Free energy of a mixed-spin Heisenberg cluster of five sites

Quantum spins a, c of size 3/2 and b, d, e of size 5/2 have H = ΣJ S·S′ = a·b + b·d + b·e + c·d + c·e + d·e. With ħ and Boltzmann's constant 1, bound F = −T ln Z at T = 5.

Bounds are rounded outwards (lower ones down, upper ones up), and the gaps between them come from the printed numbers.

There are 4² × 6³ = 3456 states. With X = S(S + 1) = 15/4 and 35/4, the means mₙ of Hⁿ over them are m₁ = 0, m₂ = ΣJ²XX′/3 = (3×(15/4)×(35/4) + 3×(35/4)²)/3 = 875/8 and, with two triangles, bde and cde, m₃ = (2/3)ΣΠ(JX) − ΣJ³XX′/6 = (2/3)(42875/64 + 18375/64) − (2625/8)/6 = 1750/3. Exact integer traces give the next ones as 1608425/48, 253159375/576, 6244762825/384, 244776329525/768.

Adding angular momenta, a·b ≥ −21/4, (b·d + b·e + d·e) ≥ −51/4 and c·(d + e) ≥ −9, so H ≥ −27. Parallel spins give the ceiling 30.

Z/3456 is the mean over the spectrum of φ(x) = exp(−(1/5)x), whose derivatives alternate in sign. A Gauss, Radau or Lobatto rule replaces the spectrum by a few weighted nodes with the same first K moments. It fixes none, one or both of those two ends as nodes, and the others are the roots of an orthogonal polynomial. By Hermite's remainder it overestimates Z if it has a node at −27, and otherwise underestimates it.
K = 2: Radau gives (875/6707) φ(−27) + 0.8695 φ(875/216) ≈ 28.88 + 0.39, so F ≥ −57.623.
   Radau gives (288/323) φ(−175/48) + (35/323) φ(30) ≈ 1.8487 + 0.0003, so F ≤ −43.812.
K = 3: Lobatto gives 0.064843 φ(−27) + 0.86628 φ(−0.36426) + 0.06888 φ(30) ≈ 14.3567 + 0.9317 + 0.0002, so F ≥ −54.375.
   Gauss, from the roots of 24x² − 128x − 2625, gives 0.62354 φ(−8.1262) + 0.3765 φ(13.46) ≈ 3.1674 + 0.0255, so F ≤ −46.543.
K = 4: Radau, from the roots of 549810x² − 6208878x − 46862375, gives 0.025447 φ(−27) + 0.70977 φ(−5.1756) + 0.2648 φ(16.47) ≈ 5.634 + 1.998 + 0.010, so F ≥ −50.908.
   Radau, from the roots of 90810x² + 243804x − 7277725, gives 0.46583 φ(−10.395) + 0.5017 φ(7.710) + 0.03247 φ(30) ≈ 3.725 + 0.107 + 8×10⁻⁵, so F ≤ −47.456.
K = 5: Lobatto, from the roots of x² − 2.718x − 82.11, gives 0.012955 φ(−27) + 0.5735 φ(−7.804) + 0.3892 φ(10.52) + 0.02435 φ(30) ≈ 2.8683 + 2.7314 + 0.0475 + 0.0001, so F ≥ −49.396.
   Gauss, from the roots of x³ − 10.6861x² − 249.374x + 585.460, gives 0.3098871 φ(−12.66144) + 0.5628 φ(2.185) + 0.1273 φ(21.16) ≈ 3.8991 + 0.3636 + 0.0018, so F ≤ −47.990.
K = 6: Radau, from the roots of x³ − 17.9843x² − 166.957x + 1207.51, gives 0.0065066 φ(−27) + 0.428826 φ(−10.1572) + 0.4743 φ(5.177) + 0.09041 φ(22.96) ≈ 1.4406 + 3.2698 + 0.1684 + 0.0009, so F ≥ −48.665.
   Radau, from the roots of x³ + 0.8974x² − 218.3x − 342.9, gives 0.2062 φ(−14.40) + 0.5549 φ(−1.579) + 0.2227 φ(15.08) + 0.01619 φ(30) ≈ 3.673 + 0.761 + 0.011 + 4×10⁻⁵, so F ≤ −48.198.

Twenty traces took 4 s. Gaps are relative to −T ln 3456 − F, which is 7.58 at the last row's midpoint, and some odd K are skipped.
K | F ≥ | F ≤ | gap
6 | −48.665 | −48.198 | 6.2%
7 | −48.417 | −48.277 | 1.8%
8 | −48.345 | −48.305 | 0.53%
9 | −48.3226 | −48.3131 | 0.13%
10 | −48.3178 | −48.3155 | 0.030%
12 | −48.316227 | −48.316133 | 0.0012%
14 | −48.3161617 | −48.3161588 | 3.8×10⁻⁵%
For the lower bound at K = 6, the bond-by-bond floor −42 gives −49.735, and the floor −22.31 from a certified diagonalization gives −48.497.

The susceptibility has χT = tr M²e^(−H/T)/Z, with M = ΣSᶻ. The same rules bound that trace, on the spectrum weighted by M², and it is divided by the opposite bound on Z. The mean of M² over all states is ΣX/3 = 45/4, that of M²H is (2/9)ΣJXX′ = 875/12, and higher powers of H give 515375/288, 8819825/288, 442102675/576, 40447508675/2304. With K = 12:
T | F ≥ | F ≤ | χT ≥ | χT ≤
20 | −165.446 | −165.445 | 8.270 | 8.271
10 | −85.996 | −85.995 | 6.368 | 6.369
5 | −48.317 | −48.316 | 4.299 | 4.300
5/2 | −31.91 | −31.87 | 2.61 | 2.73
5/4 | −26.89 | −25.50 | 0.51 | 8.88